Smearing bounds for an electron gas in two bands

Point charges Z fill space on a rigid background of charge density −3/(4πr_s³), with Coulomb forces, in Hartree units. We bound the ground-state energy per particle, ε, at r_s = 0.6, 5, 30 and 100.

Species | Fixed share | Z | Mass | Statistics
A | 0.3 | 1 | 1 | Fermi, two flavours
B | 0.7 | 1 | 2 | Fermi, six flavours

Bounds are rounded outwards (lower ones down, upper ones up), and each species' trial energy is rounded up. Gaps come from the printed numbers.

Following Lieb and Narnhofer, smear each charge over a radius R, with a share Q(y) of it within yR. By Newton's theorem that lowers the repulsion, and with the self-energies Z²α/R added the electrostatic energy is positive. Here α = (1 + ∫₀¹Q²/y² dy)/2. The background costs ZβR²/(2r_s³) more, with β = ∫₀¹y² dQ. The best R = r_s∛(Zα/β) bounds the potential energy by −cZ^(5/3)/r_s, where c = (3/2)∛(α²β).

(a) The density ∝ (1 + y³)(1 − y⁴)/y has Q = (45/38)y² + (9/19)y⁵ − (15/38)y⁶ − (5/19)y⁹, so Q²/y² = (2025/1444)y² + (405/361)y⁵ − (675/722)y⁶ + (81/361)y⁸ − (360/361)y⁹ + (225/1444)y¹⁰ − (90/361)y¹² + (75/361)y¹³ + (25/361)y¹⁶. Then 2α = 1 + 675/1444 + 135/722 − 675/5054 + 9/361 − 36/361 + 225/15884 − 90/4693 + 75/5054 + 25/6137 = 8968878/6143137, and β = 45/76 + 45/133 − 45/152 − 45/209 = 4905/11704. So ∛(α/β) = 1.203 and c ≤ 0.9101.

(b) The density ∝ (1 + 2y²)(1 − y)/y² has Q = (3/2)y − (3/4)y² + y³ − (3/4)y⁴, so Q²/y² = 9/4 − (9/4)y + (57/16)y² − (15/4)y³ + (17/8)y⁴ − (3/2)y⁵ + (9/16)y⁶. Then 2α = 1 + 9/4 − 9/8 + 19/16 − 15/16 + 17/40 − 1/4 + 9/112 = 1473/560, and β = 1/2 − 3/8 + 3/5 − 1/2 = 9/40. So ∛(α/β) = 1.801 and c ≤ 1.0952.

(c) The density ∝ (1 − y) has Q = 4y³ − 3y⁴, so Q²/y² = 16y⁴ − 24y⁵ + 9y⁶. Then 2α = 1 + 16/5 − 4 + 9/7 = 52/35, and β = 12/5 − 2 = 2/5. So ∛(α/β) = 1.229 and c ≤ 0.9066.

The uniform ball has α = β = 3/5 and c = 9/10, the best of these. Ideal Fermi seas bound the kinetic energy by (0.3 × 0.49517 + 0.7 × 0.20939)/r_s² = 0.29512/r_s². From above, fermions take the best of a Fermi sea, a polarized one and a polarized determinant of Gaussians on a bcc lattice. The species are either mixed but independent, or apart in neutral domains, and the table has each one's energy per particle.

r_s | 0.6 | 5 | 30 | 100
ε ≥, (a) | −0.698 | −0.1703 | −0.03001 | −0.009072
ε ≥, (b) | −1.006 | −0.2073 | −0.03618 | −0.010923
ε ≥, (c) | −0.692 | −0.1696 | −0.02990 | −0.009037
ε ≥, uniform balls | −0.681 | −0.1682 | −0.02968 | −0.008971
A mixed | 0.865 (sea) | −0.0462 (crystal) | −0.01499 (crystal) | −0.005174 (crystal)
B mixed | 0.112 (sea) | −0.0803 (crystal) | −0.02111 (crystal) | −0.007066 (crystal)
ε ≤, mixed | 0.338 | −0.0700 | −0.01927 | −0.006498
A apart | 2.306 (sea) | −0.0474 (sea) | −0.02074 (crystal) | −0.007457 (crystal)
B apart | 0.209 (sea) | −0.0851 (crystal) | −0.02340 (crystal) | −0.007898 (crystal)
ε ≤, apart | 0.839 | −0.0737 | −0.02260 | −0.007765
best gap/(0.9/r_s) | 68% | 53% | 24% | 13%